Three spins coupled to two boson modes

X and Z are Pauli matrices, a string is a product of them, and a₁ and a₂ annihilate bosons. Enclose the lowest eigenvalue E₀ of
  (a) H = −Z₂Z₃ − 4X₁ − 3X₂ − 2X₃ + a₁†a₁ + (a₁ + a₁†)(2Z₁ + 2Z₂ + Z₃) + a₂†a₂ + (a₂ + a₂†)(Z₂ + Z₃)
  (b) H = −Z₂Z₃ − 2X₁ − X₂ − 2X₃ + 2a₁†a₁ + (a₁ + a₁†)(Z₁ + Z₂ + Z₃) + a₂†a₂ + (a₂ + a₂†)(Z₂ + Z₃)
  (c) H = Z₂Z₃ − 2X₁ − X₂ − 3X₃ + a₁†a₁ + (a₁ + a₁†)(Z₁ + 2Z₂ + Z₃) + 2a₂†a₂ + (a₂ + a₂†)(Z₂ + Z₃)
  (d) H = −Z₂Z₃ − 4X₁ − 4X₂ − 3X₃ + a₁†a₁ + (a₁ + a₁†)(2Z₁ + Z₂ + 2Z₃) + a₂†a₂ + (a₂ + a₂†)(−Z₂ − Z₃)

Bounds are rounded outwards (lower ones down, upper ones up). Percentages come from the rounded numbers as printed.

(a) A mode of frequency ω that couples to a spin operator Q has ωa†a + (a + a†)Q = ω(a + Q/ω)†(a + Q/ω) − Q²/ω. The first term is nonnegative, and is dropped. Here Q²/ω is
  (2Z₁ + 2Z₂ + Z₃)²/1 = 9 + 8Z₁Z₂ + 4Z₁Z₃ + 4Z₂Z₃, for a₁
  (Z₂ + Z₃)²/1 = 2 + 2Z₂Z₃, for a₂
so H ≥ −11 + K, with K = −7Z₂Z₃ − 4X₁ − 3X₂ − 2X₃ − 8Z₁Z₂ − 4Z₁Z₃. On any set of mutually anticommuting strings P, Σ⟨P⟩² ≤ 1, because the operator Σ⟨P⟩P has the mean Σ⟨P⟩² and squares to that same number. These inequalities can be added with weights. The weighted sets
  6 × {X₁, Z₁Z₂}
  3 × {X₃, Z₁Z₃}
  5 × {Z₂Z₃, X₂}
add up to 5⟨Z₂Z₃⟩² + 6⟨X₁⟩² + 5⟨X₂⟩² + 3⟨X₃⟩² + 6⟨Z₁Z₂⟩² + 3⟨Z₁Z₃⟩² ≤ 14. By Cauchy–Schwarz, with each squared coupling divided by its coefficient in that sum,
  ⟨K⟩² ≤ 14·(49/5 + 16/6 + 9/5 + 4/3 + 64/6 + 16/3) = 2212/5,
so E₀ ≥ −32.0334.

For an upper bound, give the spins (⟨Z⟩, ⟨X⟩) = (0.96, 0.28), (1, 0), (1, 0), so that ⟨Q⟩ is 4.92 for a₁ and 2 for a₂. A coherent state with a = −⟨Q⟩/ω adds −⟨Q⟩²/ω, and ⟨H⟩ = −1 − 4·0.28 − 24.2064 − 4 = −30.3264.

Hence −32.0334 ≤ E₀ ≤ −30.3264, a gap of 5.6% of the trial energy's depth below the mean over all spin states with no bosons (at 0).

(b) Here Q²/ω is
  (Z₁ + Z₂ + Z₃)²/2 = 3/2 + Z₁Z₂ + Z₁Z₃ + Z₂Z₃, for a₁
  (Z₂ + Z₃)²/1 = 2 + 2Z₂Z₃, for a₂
so H ≥ −7/2 + K, with K = −4Z₂Z₃ − 2X₁ − X₂ − 2X₃ − Z₁Z₂ − Z₁Z₃. The weighted sets
  3 × {X₁, Z₁Z₂}
  3 × {X₁, Z₁Z₃}
  4 × {Z₂Z₃, X₂}
  7 × {Z₂Z₃, X₃}
add up to 11⟨Z₂Z₃⟩² + 6⟨X₁⟩² + 4⟨X₂⟩² + 7⟨X₃⟩² + 3⟨Z₁Z₂⟩² + 3⟨Z₁Z₃⟩² ≤ 17. By Cauchy–Schwarz,
  ⟨K⟩² ≤ 17·(16/11 + 4/6 + 1/4 + 4/7 + 1/3 + 1/3) = 56695/924,
so E₀ ≥ −11.3332.

For an upper bound, give the spins (⟨Z⟩, ⟨X⟩) = (0.8, 0.6), (1, 0), (0.96, 0.28), so that ⟨Q⟩ is 2.76 for a₁ and 1.96 for a₂. Then ⟨H⟩ = −0.96 − 2·0.6 − 2·0.28 − 0.5·7.6176 − 3.8416 = −10.3704.

Hence −11.3332 ≤ E₀ ≤ −10.3704, a gap of 9.3% of the trial energy's depth below the mean over all spin states with no bosons (at 0).

(c) Here Q²/ω is
  (Z₁ + 2Z₂ + Z₃)²/1 = 6 + 4Z₁Z₂ + 2Z₁Z₃ + 4Z₂Z₃, for a₁
  (Z₂ + Z₃)²/2 = 1 + Z₂Z₃, for a₂
so H ≥ −7 + K, with K = −4Z₂Z₃ − 2X₁ − X₂ − 3X₃ − 4Z₁Z₂ − 2Z₁Z₃. The weighted sets
  3 × {X₁, Z₁Z₂}
  1 × {X₂, Z₁Z₂}
  2 × {X₃, Z₁Z₃}
  1 × {Z₂Z₃, X₂}
  3 × {Z₂Z₃, X₃}
add up to 4⟨Z₂Z₃⟩² + 3⟨X₁⟩² + 2⟨X₂⟩² + 5⟨X₃⟩² + 4⟨Z₁Z₂⟩² + 2⟨Z₁Z₃⟩² ≤ 10. By Cauchy–Schwarz,
  ⟨K⟩² ≤ 10·(16/4 + 4/3 + 1/2 + 9/5 + 16/4 + 4/2) = 409/3,
so E₀ ≥ −18.6762.

For an upper bound, give the spins (⟨Z⟩, ⟨X⟩) = (−0.96, 0.28), (−1, 0), (−0.96, 0.28), so that ⟨Q⟩ is −3.92 for a₁ and −1.96 for a₂. Then ⟨H⟩ = (−1)·(−0.96) − 2·0.28 − 3·0.28 − 15.3664 − 0.5·3.8416 = −17.7272.

Hence −18.6762 ≤ E₀ ≤ −17.7272, a gap of 5.4% of the trial energy's depth below the mean over all spin states with no bosons (at 0).

(d) Here Q²/ω is
  (2Z₁ + Z₂ + 2Z₃)²/1 = 9 + 4Z₁Z₂ + 8Z₁Z₃ + 4Z₂Z₃, for a₁
  (−Z₂ − Z₃)²/1 = 2 + 2Z₂Z₃, for a₂
so H ≥ −11 + K, with K = −7Z₂Z₃ − 4X₁ − 4X₂ − 3X₃ − 4Z₁Z₂ − 8Z₁Z₃. The weighted sets
  3 × {X₁, Z₁Z₂}
  2 × {X₁, Z₁Z₃}
  4 × {X₃, Z₁Z₃}
  5 × {Z₂Z₃, X₂}
add up to 5⟨Z₂Z₃⟩² + 5⟨X₁⟩² + 5⟨X₂⟩² + 4⟨X₃⟩² + 3⟨Z₁Z₂⟩² + 6⟨Z₁Z₃⟩² ≤ 14. By Cauchy–Schwarz,
  ⟨K⟩² ≤ 14·(49/5 + 16/5 + 16/5 + 9/4 + 16/3 + 64/6) = 4823/10,
so E₀ ≥ −32.9614.

For an upper bound, give the spins (⟨Z⟩, ⟨X⟩) = (0.96, 0.28), (0.96, 0.28), (1, 0), so that ⟨Q⟩ is 4.88 for a₁ and −1.96 for a₂. Then ⟨H⟩ = −0.96 − 4·0.28 − 4·0.28 − 23.8144 − 3.8416 = −30.856.

Hence −32.9614 ≤ E₀ ≤ −30.856, a gap of 6.8% of the trial energy's depth below the mean over all spin states with no bosons (at 0).